A ferromagnet with one antiferromagnetic bond on an octahedron

For spins ½, Dᵢⱼ = 1/4 − Sᵢ·Sⱼ projects a pair on its singlet. Up to which K is the polarized state, of energy 0, a ground state?
  (a) H = 4D₁₂ + D₁₃ + D₁₄ + D₁₅ + 4D₂₃ + 4D₂₄ + 4D₂₆ + D₃₅ + D₃₆ + D₄₆ + D₅₆ − K·D₄₅
  (b) H = 2D₁₂ + D₁₃ + 4D₁₄ + 4D₁₅ + 2D₂₃ + D₂₄ + 2D₂₆ + 2D₃₅ + 2D₃₆ + 4D₄₅ + 2D₄₆ − K·D₅₆
  (c) H = D₁₃ + D₁₄ + D₁₅ + D₂₃ + D₂₄ + D₂₆ + D₃₅ + D₃₆ + D₄₅ + D₄₆ + D₅₆ − K·D₁₂

Bounds are rounded outwards (lower ones down, upper ones up).

(a) By the octopus inequality of Caputo, Liggett and Richthammer, a star of positive couplings obeys Σᵢ JᵢDₖᵢ ≥ Σ JᵢJⱼDᵢⱼ/ΣJ, summed over the pairs of its ends, just as a star of conductances equals a mesh. Remove sites 1, 2, 3 and 6 in turn:
  4D₁₂ + D₁₃ + D₁₄ + D₁₅ ≥ (4/7)D₂₃ + (4/7)D₂₄ + (4/7)D₂₅ + (1/7)D₃₄ + (1/7)D₃₅ + (1/7)D₄₅, making (32/7)D₂₃, (32/7)D₂₄ and (8/7)D₃₅
  (32/7)D₂₃ + (32/7)D₂₄ + (4/7)D₂₅ + 4D₂₆ ≥ (32/21)D₃₄ + (4/21)D₃₅ + (4/3)D₃₆ + (4/21)D₄₅ + (4/3)D₄₆ + (1/6)D₅₆, making (5/3)D₃₄, (4/3)D₃₅, (7/3)D₃₆, (1/3)D₄₅, (7/3)D₄₆ and (7/6)D₅₆
  (5/3)D₃₄ + (4/3)D₃₅ + (7/3)D₃₆ ≥ (5/12)D₄₅ + (35/48)D₄₆ + (7/12)D₅₆, making (3/4)D₄₅, (49/16)D₄₆ and (7/4)D₅₆
  (49/16)D₄₆ + (7/4)D₅₆ ≥ (49/44)D₄₅, making (41/22)D₄₅
So H ≥ (41/22 − K)D₄₅, whatever the number of flipped spins.

One flipped spin with amplitudes cᵢ has 2⟨ψ|Dᵢⱼ|ψ⟩ = (cᵢ − cⱼ)². Take the network's voltages, in reverse order: c₄ = 88, c₅ = 0,
  c₆ = (7c₄ + 4c₅)/11 = 56
  c₃ = (4c₅ + 7c₆ + 5c₄)/16 = 52
  c₂ = (8c₃ + 8c₄ + 7c₆ + c₅)/24 = 63
  c₁ = (4c₂ + c₃ + c₄ + c₅)/7 = 56
Then 2⟨ψ|H|ψ⟩ = 4·7² + 4² + 32² + 56² + 4·11² + 4·25² + 4·7² + 52² + 4² + 32² + 56² − 88²K = 14432 − 7744K. The threshold is exactly K = 41/22 ≈ 1.8636.

Subtracting the mean of c leaves this unchanged, and makes the squared norm 20689 − 315²/6 = 8303/2. At K = 2, then, the ground-state energy is at least 41/22 − 2 = −3/22 ≥ −0.1364 and at most (14432 − 15488)/(2·(8303/2)) = −1056/8303 ≤ −0.1271. Numerically (uncertified) it is −0.1274.

(b) Remove sites 1, 2, 3 and 4 in turn:
  2D₁₂ + D₁₃ + 4D₁₄ + 4D₁₅ ≥ (2/11)D₂₃ + (8/11)D₂₄ + (8/11)D₂₅ + (4/11)D₃₄ + (4/11)D₃₅ + (16/11)D₄₅, making (24/11)D₂₃, (19/11)D₂₄, (26/11)D₃₅ and (60/11)D₄₅
  (24/11)D₂₃ + (19/11)D₂₄ + (8/11)D₂₅ + 2D₂₆ ≥ (456/803)D₃₄ + (192/803)D₃₅ + (48/73)D₃₆ + (152/803)D₄₅ + (38/73)D₄₆ + (16/73)D₅₆, making (68/73)D₃₄, (190/73)D₃₅, (194/73)D₃₆, (412/73)D₄₅ and (184/73)D₄₆
  (68/73)D₃₄ + (190/73)D₃₅ + (194/73)D₃₆ ≥ (3230/8249)D₄₅ + (3298/8249)D₄₆ + (9215/8249)D₅₆, making (682/113)D₄₅, (330/113)D₄₆ and (151/113)D₅₆
  (682/113)D₄₅ + (330/113)D₄₆ ≥ (5115/2599)D₅₆, making (76/23)D₅₆
So H ≥ (76/23 − K)D₅₆.

The voltages are c₅ = 46, c₆ = 0,
  c₄ = (31c₅ + 15c₆)/46 = 31
  c₃ = (95c₅ + 97c₆ + 34c₄)/226 = 24
  c₂ = (24c₃ + 19c₄ + 22c₆ + 8c₅)/73 = 21
  c₁ = (2c₂ + c₃ + 4c₄ + 4c₅)/11 = 34
Then 2⟨ψ|H|ψ⟩ = 2·13² + 10² + 4·3² + 4·12² + 2·3² + 10² + 2·21² + 2·22² + 2·24² + 4·15² + 2·31² − 46²K = 6992 − 2116K. The threshold is exactly K = 76/23 ≈ 3.3043.

The squared norm becomes 5250 − 156²/6 = 1194. At K = 4, then, the ground-state energy is at least 76/23 − 4 = −16/23 ≥ −0.6957 and at most (6992 − 8464)/(2·1194) = −368/597 ≤ −0.6164. Numerically it is −0.624.

(c) Remove sites 3, 4, 5 and 6 in turn:
  D₁₃ + D₂₃ + D₃₅ + D₃₆ ≥ (1/4)D₁₂ + (1/4)D₁₅ + (1/4)D₁₆ + (1/4)D₂₅ + (1/4)D₂₆ + (1/4)D₅₆, making (5/4)D₁₅, (5/4)D₂₆ and (5/4)D₅₆
  D₁₄ + D₂₄ + D₄₅ + D₄₆ ≥ (1/4)D₁₂ + (1/4)D₁₅ + (1/4)D₁₆ + (1/4)D₂₅ + (1/4)D₂₆ + (1/4)D₅₆, making (1/2)D₁₂, (3/2)D₁₅, (1/2)D₁₆, (1/2)D₂₅, (3/2)D₂₆ and (3/2)D₅₆
  (3/2)D₁₅ + (1/2)D₂₅ + (3/2)D₅₆ ≥ (3/14)D₁₂ + (9/14)D₁₆ + (3/14)D₂₆, making (5/7)D₁₂, (8/7)D₁₆ and (12/7)D₂₆
  (8/7)D₁₆ + (12/7)D₂₆ ≥ (24/35)D₁₂, making (7/5)D₁₂
So H ≥ (7/5 − K)D₁₂.

The voltages are c₁ = 10, c₂ = 0,
  c₆ = (3c₂ + 2c₁)/5 = 4
  c₅ = (3c₁ + 3c₆ + c₂)/7 = 6
  c₄ = (c₁ + c₂ + c₅ + c₆)/4 = 5
  c₃ = (c₁ + c₂ + c₅ + c₆)/4 = 5
Then 2⟨ψ|H|ψ⟩ = 5² + 5² + 4² + 5² + 5² + 4² + 1² + 1² + 1² + 1² + 2² − 10²K = 140 − 100K. The threshold is exactly K = 7/5 = 1.4.

The squared norm becomes 202 − 30²/6 = 52. At K = 2, then, the ground-state energy is at least 7/5 − 2 = −3/5 = −0.6 and at most (140 − 200)/(2·52) = −15/26 ≤ −0.5769. Numerically it is −0.581.